# A lower bound for every wave function made of electron pairs in fixed orbitals: 6 electrons in 6 orbitals of ZnCH⁻ with its Zn–C bond stretched to 2.40 Å

ZnCH⁻, with its Zn–C bond stretched from 1.68 to 2.40 Å. It lies along z. We keep 6 electrons in 6 localized RHF/def2-SVP orbitals, and freeze the other 32. Filled in the mean field: 1 = dπ(Zn), 2 = dz²(Zn), 3 = s(Zn). Empty: 4 = p(Zn), 5 = p′(Zn), 6 = σ*(Zn–C). Only h_pp and the Coulomb and exchange integrals are kept, as no others matter below.

H = Σ h_pq E_pq + ½ Σ (pq|rs) (E_pq E_rs − δ_qr E_ps), where E_pq = a†_p↑ a_q↑ + a†_p↓ a_q↓. It is defined by these rounded integrals, in units of 5 millihartree, with h_pq = h_qp and (pq|rs) = (qp|rs) = (rs|pq). Any others are zero.
h11 = −909, h22 = −909, h33 = −369, h44 = −354, h55 = −341, h66 = −297
(11|11) = 228, (11|22) = 214, (11|33) = 75, (11|44) = 83, (11|55) = 79, (11|66) = 79, (22|22) = 227, (22|33) = 75, (22|44) = 81, (22|55) = 80, (22|66) = 79, (33|33) = 59, (33|44) = 60, (33|55) = 60, (33|66) = 54, (44|44) = 71, (44|55) = 62, (44|66) = 60, (55|55) = 70, (55|66) = 61, (66|66) = 73
(12|12) = 6, (13|13) = 1, (14|14) = 2, (16|16) = 2, (23|23) = 1, (24|24) = 1, (25|25) = 1, (26|26) = 2, (34|34) = 13, (35|35) = 13, (36|36) = 8, (45|45) = 4, (46|46) = 5, (56|56) = 5

Proved bounds are rounded outwards, the gaps between them come from the printed numbers, and a number after “at most” is rounded up. Means, estimates and other approximate numbers below are rounded one at a time, so a list of them can miss its exact total in the last digit, and one that shows as zero may just be small.

Let E be the lowest energy of 6 electrons among states in which each of these orbitals is either empty or doubly occupied (seniority zero). They include perfect pairing, the antisymmetrized geminal power and pair coupled cluster in these orbitals, so a lower bound on E limits the expectation value of H in any of those wave functions.

## Pairs as hard-core bosons

Let b_p = a_p↓ a_p↑ and N_p = b_p†b_p, which is 0 or 1. The b of different orbitals commute, and b_p b_p† = 1 − N_p. On these states
H = Σ_p (2 h_pp + (pp|pp)) N_p + Σ_{p<q} (4 (pp|qq) − 2 K_pq) N_p N_q + Σ_{p<q} K_pq (b_p†b_q + b_q†b_p),
with K_pq = (pq|pq). Count departures from the mean-field state Φ by x_i = 1 − N_i for its filled orbitals and x_a = N_a for its empty ones. Then the first two sums are
D = −2420 + 448 x1 + 449 x2 + 83 x3 + 227 x4 + 236 x5 + 303 x6 + 844 x1x2 + 298 x1x3 − 328 x1x4 − 316 x1x5 − 312 x1x6 + 298 x2x3 − 322 x2x4 − 318 x2x5 − 312 x2x6 − 214 x3x4 − 214 x3x5 − 200 x3x6 + 240 x4x5 + 230 x4x6 + 234 x5x6

## A trial state

Moving a pair from i to a raises D by some Δ. If that were the only excitation, it would have the amplitude −t, with t = K/(Δ/2 + √(Δ²/4 + K²)), and would lower the energy by K t. These are the main ones.

| i → a | K | Δ | t | K t |
| --- | --- | --- | --- | --- |
| 1 → 4 | 2 | 347 | 0.006 | 0.01 |
| 1 → 6 | 2 | 439 | 0.005 | 0.01 |
| 2 → 4 | 1 | 354 | 0.003 | 0.00 |
| 2 → 5 | 1 | 367 | 0.003 | 0.00 |
| 2 → 6 | 2 | 440 | 0.005 | 0.01 |
| 3 → 4 | 13 | 96 | 0.133 | 1.73 |
| 3 → 5 | 13 | 105 | 0.122 | 1.59 |
| 3 → 6 | 8 | 186 | 0.043 | 0.34 |

Tuning the amplitudes numerically for the lowest energy gives
ψ = exp(−0.01 b4†b1 − 0.12 b4†b3 − 0.11 b5†b3 − 0.04 b6†b3) Φ.
Summing exactly over its 7 configurations gives ⟨x⟩ ≈ (0.000, 0.000, 0.027, 0.014, 0.012, 0.002). D has the mean −2417.09 and the hops −6.28, both rounded up, so E ≤ −2423.37.

## A nearly linear bound on D

The squares will need a positive multiple of each x, so first get rid of most of D's products. They are large, but they are nearly those of the square of the total charge. With y_i = −x_i and y_a = x_a, the sum Σ y is zero, so we may subtract (Σ λ_p y_p)(Σ y). That takes λ_p + λ_q from the coefficient of each y_p y_q, and λ_p from that of x_p, as x² = x. If every y_p y_q had the same coefficient, taking each λ to be half of it would remove them all. In general we tune the λ numerically for the best final bound, together with the bounds on the products that remain. That tuning allows the square of any combination of the b, or of the b†, and not only the simpler squares in the next section. Tuning the λ, with general squares and nothing rounded, reaches a lower bound of about −2423.46 (computed, not proved). With
λ = (206, 204, 92, 122, 118, 108),
D = −2420 + 242 x1 + 245 x2 − 9 x3 + 105 x4 + 118 x5 + 195 x6 + 434 x1x2 + 8 x1x5 + 2 x1x6 + 2 x2x3 + 4 x2x4 + 4 x2x5 − 4 x3x5 + 8 x5x6
Keep each positive product k_ia x_i x_a whose filled and empty orbitals are joined by a hop, and drop the other positive products. Bound each negative one by its own x, using x_p (1 − x_q) ≥ 0:
−4 x3x5 ≥ −4 x5
That leaves
D ≥ −2420 + 242 x1 + 245 x2 − 9 x3 + 105 x4 + 114 x5 + 195 x6 + 2 x1x6 + 4 x2x4 + 4 x2x5

## Squares that vanish to first order

To first order in its amplitudes, a state like ψ is annihilated by B_i = b_i† + Σ_a t_ia b_a† and by B_a = b_a + Σ_i t_ia b_i. Subtract Σ z_p B_p†B_p from H. Subtract the square of b_i†b_a + t_ia too, with the weight k_ia, which uses up a kept product and costs k_ia t_ia². That removes the hop between i and a exactly if t_ia = K_ia/(z_i + z_a + k_ia). The squares of the B also contain z_p x_p + r_p (1 − x_p), where r_p = Σ_q z_q t_pq², which we round up, and the r are what lowers the bound. A hop c between two filled or two empty orbitals becomes a square when |c| (x_p + x_q) is added, so that is taken from the x too. The z should be as large as all this allows. Subtracting μ Σ y trades the filled orbitals' coefficients against the empty ones'. The numerically tuned value μ = 53 leaves room for
z = (288, 291, 44.2, 45, 53.8, 132.6)
B1 = b1† + (2/333) b4† + (2/422.6) b6†
B2 = b2† + (1/340) b4† + (1/348.8) b5† + (2/423.6) b6†
B3 = b3† + (13/89.2) b4† + (13/98) b5† + (8/176.8) b6†
B4 = b4 + (2/333) b1 + (1/340) b2 + (13/89.2) b3
B5 = b5 + (1/348.8) b2 + (13/98) b3
B6 = b6 + (2/422.6) b1 + (2/423.6) b2 + (8/176.8) b3

The squares' cross terms also change the hops between two filled or two empty orbitals, to c = K_pq − Σ_s z_s t_ps t_qs. The table below adds up their unrounded sizes for each orbital, and rounds up. The c are about
6.00 for 1–2, 0.93 for 1–3, 0.93 for 2–3, 3.14 for 4–5, 4.70 for 4–6, 4.73 for 5–6

| orbital | coefficient of x, with μ | z | r | sizes of its leftover hops | what is left |
| --- | --- | --- | --- | --- | --- |
| 1 | 295 | 288 | 0.005 | 6.93 | 0.075 |
| 2 | 298 | 291 | 0.004 | 6.93 | 0.074 |
| 3 | 44 | 44.2 | 2.175 | 1.87 | 0.105 |
| 4 | 52 | 45 | 0.952 | 7.84 | 0.112 |
| 5 | 61 | 53.8 | 0.781 | 7.88 | 0.101 |
| 6 | 142 | 132.6 | 0.104 | 9.43 | 0.074 |

No leftover is negative. The terms k t² add up to at most 0.001. Hence E ≥ −2420 − 0.005 − 0.004 − 2.175 − 0.952 − 0.781 − 0.104 − 0.001 = −2424.022.

The lower bound is at most 0.66 below the upper bound. Evaluating each nonnegative part in ψ shows where that slack lies.

| part | slack |
| --- | --- |
| the squares for the filled orbitals | 0.13 |
| the squares for the empty orbitals | 0.07 |
| the squares for the leftover hops | 0.44 |
| the squares of the b_i†b_a + t | 0.00 |
| the products that were dropped or bounded | 0.00 |
| the leftover terms in x, and rounding | 0.01 |
| rounding of the total and of the rows above | 0.01 |

## Putting the other hops to work

A hop K between two filled or two empty orbitals was paid for by the plain square of b_p + b_q or its adjoint, which doesn't vanish on ψ. Use the square of B_p + B_q instead. It pays for part of the main hops as well, and should win back up to about K Σ_s (t_ps + t_qs)².

| hop | K | estimated gain |
| --- | --- | --- |
| 1–2 | 6 | 0.00 |
| 1–3 | 1 | 0.04 |
| 2–3 | 1 | 0.04 |
| 4–5 | 4 | 0.31 |
| 4–6 | 5 | 0.18 |
| 5–6 | 5 | 0.16 |

Do this for 1–3, 2–3, 4–5, 4–6 and 5–6, and skip any hop whose estimate is under 5% of the largest. So subtract Σ Z_pq B_p†B_q, where the matrix Z has z on its diagonal and these K off it, and is positive definite. The amplitudes must now solve Σ_j Z_ij t_ja + Σ_b t_ib Z_ba + k_ia t_ia = K_ia, and r_p = Σ t_pq Z_qs t_sp. With μ = 56, take
z = (291.9, 294.9, 48.7, 48.8, 57.7, 138.6)
B1 = b1† + 0.0054 b4† − 0.0005 b5† + 0.0045 b6†
B2 = b2† + 0.0024 b4† + 0.0024 b5† + 0.0045 b6†
B3 = b3† + 0.1266 b4† + 0.1157 b5† + 0.0362 b6†
B4 = b4 + 0.0054 b1 + 0.0024 b2 + 0.1266 b3
B5 = b5 − 0.0005 b1 + 0.0024 b2 + 0.1157 b3
B6 = b6 + 0.0045 b1 + 0.0045 b2 + 0.0362 b3

The squares' cross terms also change the hops between two filled or two empty orbitals, to c = K_pq − Z_pq − Σ t_ps Z_su t_uq. The table below adds up their unrounded sizes for each orbital, and rounds up. The c are about
6.00 for 1–2, −0.06 for 1–3, −0.06 for 2–3, −0.72 for 4–5, −0.23 for 4–6, −0.21 for 5–6

| orbital | coefficient of x, with μ | z | r | sizes of its leftover hops | what is left |
| --- | --- | --- | --- | --- | --- |
| 1 | 298 | 291.9 | 0.005 | 6.06 | 0.045 |
| 2 | 301 | 294.9 | 0.004 | 6.06 | 0.044 |
| 3 | 47 | 48.7 | 1.942 | 0.13 | 0.112 |
| 4 | 49 | 48.8 | 0.793 | 0.96 | 0.033 |
| 5 | 58 | 57.7 | 0.655 | 0.93 | 0.025 |
| 6 | 139 | 138.6 | 0.077 | 0.45 | 0.027 |

No leftover is negative. Rounding the amplitudes leaves hops between filled and empty orbitals whose sizes add up to at most 0.063. The terms k t² add up to at most 0.001. Hence E ≥ −2420 − 0.005 − 0.004 − 1.942 − 0.793 − 0.655 − 0.077 − 0.063 − 0.001 = −2423.54.

The lower bound is at most 0.17 below the upper bound. Evaluating each nonnegative part in ψ shows where that slack lies.

| part | slack |
| --- | --- |
| the squares for the filled orbitals | 0.07 |
| the squares for the empty orbitals | 0.01 |
| the squares for the leftover hops | 0.01 |
| the squares of the b_i†b_a + t | 0.00 |
| the products that were dropped or bounded | 0.00 |
| the leftover terms in x, and rounding | 0.07 |
| rounding of the total and of the rows above | 0.01 |

## Result

So −2423.54 ≤ E ≤ −2423.37 is proved for this Hamiltonian. The window is 0.17 wide (about 0.85 millihartree), against the 3.37 by which the upper bound lies below the mean-field determinant. Diagonalizing in floating point gives E ≈ −2423.41, which isn't part of the proof.